Certified correlations of the spin-1 Heisenberg distorted diamond chain

Each cell n ∈ ℤ has spins aₙ, bₙ and cₙ of length 1 (ħ = 1), and

H = Σₙ [aₙ·bₙ + cₙ·aₙ₊₁ + 0.5 bₙ·cₙ + 0.25 (aₙ·cₙ + bₙ·aₙ₊₁)].

Bound the mean of O = aₙ·bₙ, averaged over n, in every ground state, and then other correlations.

Bounds are rounded outwards (lower ones down, upper ones up). Widths come from the printed bounds.

The spectrum of O runs from −2 to 1. A matrix-product state of bond dimension χ = 48 has energy at most U = −3.2328 per cell. A ground state of H is a trial state for H + tΣₙO, so if that operator's energy is at least L(t), then t⟨O⟩ ≥ L(t) − U.

For t = 0.5, that operator is the sum of the translates of

K = 1.5 a₂·b₂ + c₁·a₂ + 0.2 b₁·c₁ + 0.3 b₂·c₂ + 0.25 a₂·c₂ + 0.25 b₁·a₂.

The lowest sectors of K begin at −4.010 for total spin 0, −4.0294 for 1 and −3.893 for 2. So ⟨O⟩ ≥ (−4.030 + 3.2328)/0.5 ≥ −1.595.

For t = −0.25, take

K = 0.75 a₂·b₂ + c₁·a₂ + 0.3 b₁·c₁ + 0.2 b₂·c₂ + 0.25 a₂·c₂ + 0.25 b₁·a₂.

The lowest sectors of K begin at −2.893 for total spin 0, −2.9022 for 1 and −2.768 for 2. So ⟨O⟩ ≤ (−2.903 + 3.2328)/(−0.25) ≤ −1.319.

Averaged over translations, any state's density matrix on the consecutive sites b₁, c₁, a₂, b₂, c₂, a₃, b₃ (written b₁…b₃) has equal marginals on its first and last four spins. Minimizing the energy over all such matrices, at round values of t picked with hindsight from the optimization below, gives:

t | L(t) | ⟨O⟩
−0.5 | −2.564 | ≤ −1.337
−0.2 | −2.9536 | ≤ −1.396
−0.1 | −3.0941 | ≤ −1.387
0.1 | −3.3870 | ≥ −1.542
0.2 | −3.5386 | ≥ −1.529
0.5 | −4.012 | ≥ −1.559

With t optimized for each side, and shown rounded, the interval closes as follows. Each row rests on separate certificates, which are not printed. At infinite t, H drops out, which leaves a bound on O alone, such as an end of its spectrum. Widths are fractions of the operator's spectral range.

best cluster tried of each length, by L(0) | L(0) | best t (lower, upper) | ⟨O⟩ | width | time
a₁…a₂ | −4.00001 | ∞, −0.8849 | −2 to −1.133 | 29% | 0.05 s
b₁…c₂ | −3.257 | 0.393, −0.317 | −1.586 to −1.339 | 8.2% | 0.1 s
a₁…c₂ | −3.252 | 0.359, −0.285 | −1.583 to −1.345 | 7.9% | 0.3 s
b₁…b₃ | −3.2387 | 0.189, −0.169 | −1.529 to −1.397 | 4.4% | 1 s

Without any U, b₁…b₃ allows −2 to 1; with U = −2.062 (χ = 1), −2 to 0.135; with U = −3.112 (χ = 2), −1.734 to −1.105; with U = −3.191 (χ = 4), −1.638 to −1.259; with U = −3.23206 (χ = 8), −1.533 to −1.393.

The same method bounds other means. The last two columns, from the density matrix that gives L(0) and from the trial state, are uncertified.

operator | spectral range | proved on b₁…b₃ | width | at L(0) | trial state
aₙ·bₙ | 3 | −1.529 to −1.397 | 4.4% | −1.465 | −1.455
bₙ·cₙ | 3 | −1.249 to −1.090 | 5.3% | −1.176 | −1.147
aₙ·cₙ | 3 | 0.436 to 0.645 | 7.0% | 0.547 | 0.503
(aₙ·bₙ)² | 3 | 2.349 to 2.681 | 11% | 2.516 | 2.482
(bₙ·cₙ)² | 3 | 1.802 to 2.089 | 9.6% | 1.949 | 1.862
cₙ·bₙ₊₁ | 3 | 0.796 to 0.937 | 4.7% | 0.876 | 0.843
aₙ·aₙ₊₁ | 3 | −0.347 to −0.089 | 8.6% | −0.219 | −0.176
bₙ·bₙ₊₁ | 3 | −0.771 to −0.436 | 11% | −0.627 | −0.503
aₙ·bₙ₊₁ | 3 | 0.165 to 0.461 | 9.9% | 0.336 | 0.216

These averages over n have consequences. The spins aₙ and bₙ are entangled for at least some n, as −1.397 < −1, the limit for separable states. The spins bₙ and cₙ are entangled for at least some n, as −1.09 < −1. The term 0.25 aₙ·cₙ has a positive mean energy, at least 0.109.